Cluster expansion of a lattice gas on the centred rectangular lattice: how to share the energy among clusters

The infinite centred rectangular lattice consists of the integer points (x, y) with x + y even, with metric R² = x² + 2y². Each site has an occupation n = 0 or 1, and H = Σ V nᵢnⱼ + Σ W nᵢnⱼnₖ − Σ μ nᵢ, counting each pair once, with couplings labelled by symmetry class. W₁ acts on every image of the triangle (0,0), (2,0), (1,1) (2 per site). W₂ acts on every image of the triangle (0,0), (1,1), (0,2) (2 per site).

class | R² | example | pairs per site
1 | 3 | (0,0) to (1,1) | 2
2 | 4 | (0,0) to (2,0) | 1
3 | 8 | (0,0) to (0,2) | 1

Bound the ground-state energy per site, E₀, for (V₁, V₂, V₃, W₁, W₂, μ) = (5, 4, 1, 1, −1, 9), (5, 3, 2, −1, 2, 17) and (4, 3, 1, 2, −1, 23).

With spatial averages θ = ⟨n⟩, P = ⟨nᵢnⱼ⟩ and T = ⟨nᵢnⱼnₖ⟩, the energy per site is E = 2V₁P₁ + V₂P₂ + V₃P₃ + 2W₁T₁ + 2W₂T₂ − μθ. If a cluster's energy ε averages to E over its symmetry images, then E₀ ≥ min ε. Equal shares divide each coefficient by the number of such terms in the cluster. Optimized shares, from a linear program, move weight between terms that are congruent under the lattice's symmetries. Consistent marginals also allow differences of congruent products that are not in H, which average to zero too. Every bound is checked exactly on all states. The clusters need not be nested, and a site's letter also stands for its value.

sites | cluster | terms in θ, P₁, P₂, P₃, T₁, T₂ | states up to symmetry
4 | a (1,−1), b (0,0), c (2,0), d (1,1) | 4, 4, 1, 1, 2, 2 | 9
5 | a (0,0), b (2,0), c (1,1), d (0,2), e (2,2) | 5, 4, 2, 2, 2, 2 | 14
7 | a (0,0), b (2,0), c (−1,1), d (1,1), e (3,1), f (0,2), g (2,2) | 7, 8, 4, 2, 6, 4 | 48
9 | a (1,−1), b (0,0), c (2,0), d (−1,1), e (1,1), f (3,1), g (0,2), k (2,2), l (1,3) | 9, 12, 4, 4, 8, 8 | 168
12 | a (0,−2), b (2,−2), c (−1,−1), d (1,−1), e (3,−1), f (0,0), g (2,0), k (−1,1), l (1,1), m (3,1), o (0,2), p (2,2) | 12, 16, 7, 7, 12, 12 | 1104

The 4-site cluster can be checked by hand. The table below lists its states up to symmetry, with their sums of the terms in θ, P₁, P₂, P₃, T₁, T₂, and their energies.
For (5, 4, 1, 1, −1, 9), equal shares for (θ, P₁, P₂, P₃, T₁, T₂) are (−9/4, 5/2, 4, 1, 1, −1), which gives ε₁ ≥ −7/2. Adding (5/12)(a + d) − (5/12)(b + c), which averages to 0, gives ε₁′ ≥ −8/3.
For (5, 3, 2, −1, 2, 17), equal shares are (−17/4, 5/2, 3, 2, −1, 2), which gives ε₂ ≥ −13/2. Adding (1/4)(a + d) − (1/4)(b + c), which averages to 0, gives ε₂′ ≥ −6.
For (4, 3, 1, 2, −1, 23), equal shares are (−23/4, 2, 3, 1, 2, −1), which gives ε₃ ≥ −53/4. Adding (19/12)(a + d) − (19/12)(b + c), which averages to 0, gives ε₃′ ≥ −35/3.

abcd | sums of its terms | 4ε₁ | 6ε₁′ | 4ε₂ | 2ε₂′ | 4ε₃ | 6ε₃′
0000 | 0, 0, 0, 0, 0, 0 | 0 | 0 | 0 | 0 | 0 | 0
0001 | 1, 0, 0, 0, 0, 0 | −9 | −11 | −17 | −8 | −23 | −25
0010 | 1, 0, 0, 0, 0, 0 | −9 | −16 | −17 | −9 | −23 | −44
0011 | 2, 1, 0, 0, 0, 0 | −8 | −12 | −24 | −12 | −38 | −57
0110 | 2, 0, 1, 0, 0, 0 | −2 | −8 | −22 | −12 | −34 | −70
0111 | 3, 2, 1, 0, 1, 0 | 13 | 17 | −23 | −12 | −33 | −59
1001 | 2, 0, 0, 1, 0, 0 | −14 | −16 | −26 | −12 | −42 | −44
1011 | 3, 2, 0, 1, 0, 1 | −7 | −8 | −15 | −7 | −53 | −70
1111 | 4, 4, 1, 1, 2, 2 | 24 | 36 | 0 | 0 | −36 | −54

For (5, 4, 1, 1, −1, 9), take particles only where x ≡ 0 mod 3 (3-site cell). Its moments (θ, P₁, P₂, P₃, T₁, T₂) are (1/3, 0, 0, 1/3, 0, 0), so E₀ ≤ −8/3. The table gives a lowest state of each cluster under equal shares, and its lower bounds. Gaps, in brackets, are relative to the ordering energy (a uniformly random configuration’s energy minus this one’s), −3/4 + 8/3 = 23/12. Consistent marginals gain nothing over optimized shares on these clusters.

sites | lowest state | equal | optimized
4 | 1001 | −7/2 (43%) | −8/3
5 | 01010 | −18/5 (49%) | −3 (17%)
7 | 0110001 | −47/14 (36%) | −8/3
9 | 100101001 | −4 (70%) | −8/3
12 | 011000110001 | −93/28 (34%) | −8/3

So E₀ = −8/3. On 4 sites equal shares pick 1001, which, averaged over the cluster's symmetries, gives ⟨b⟩ = 0 but ⟨a⟩ = 1, although these are congruent.

For (5, 3, 2, −1, 2, 17), take particles only where x ≡ 0 mod 2 (2-site cell). Its moments are (1/2, 0, 1/2, 1/2, 0, 0), so E₀ ≤ −6. Gaps, in brackets, are relative to the ordering energy, −9/2 + 6 = 3/2. Consistent marginals gain nothing over optimized shares on these clusters.

sites | lowest state | equal | optimized
4 | 1001 | −13/2 (33%) | −6
5 | 11011 | −43/5 (173%) | −19/3 (22%)
7 | 0110110 | −101/14 (81%) | −6
9 | 101101101 | −8 (133%) | −6
12 | 111010010111 | −311/42 (94%) | −6

So E₀ = −6.

For (4, 3, 1, 2, −1, 23), take vacancies only where x ≡ 0 mod 3 (3-site cell). Its moments are (2/3, 1/3, 1/3, 2/3, 0, 1/3), so E₀ ≤ −35/3. Gaps, in brackets, are relative to the ordering energy, −33/4 + 35/3 = 41/12. Consistent marginals gain nothing over optimized shares on these clusters.

sites | lowest state | equal | optimized
4 | 1011 | −53/4 (46%) | −35/3
5 | 11011 | −72/5 (80%) | −35/3
7 | 1110111 | −199/14 (75%) | −35/3
9 | 101101011 | −38/3 (29%) | −35/3
12 | 111011110111 | −589/42 (69%) | −35/3

So E₀ = −35/3.

The linear programs for the two largest clusters took 0.07 s on 9 sites and 0.6 s on 12 sites.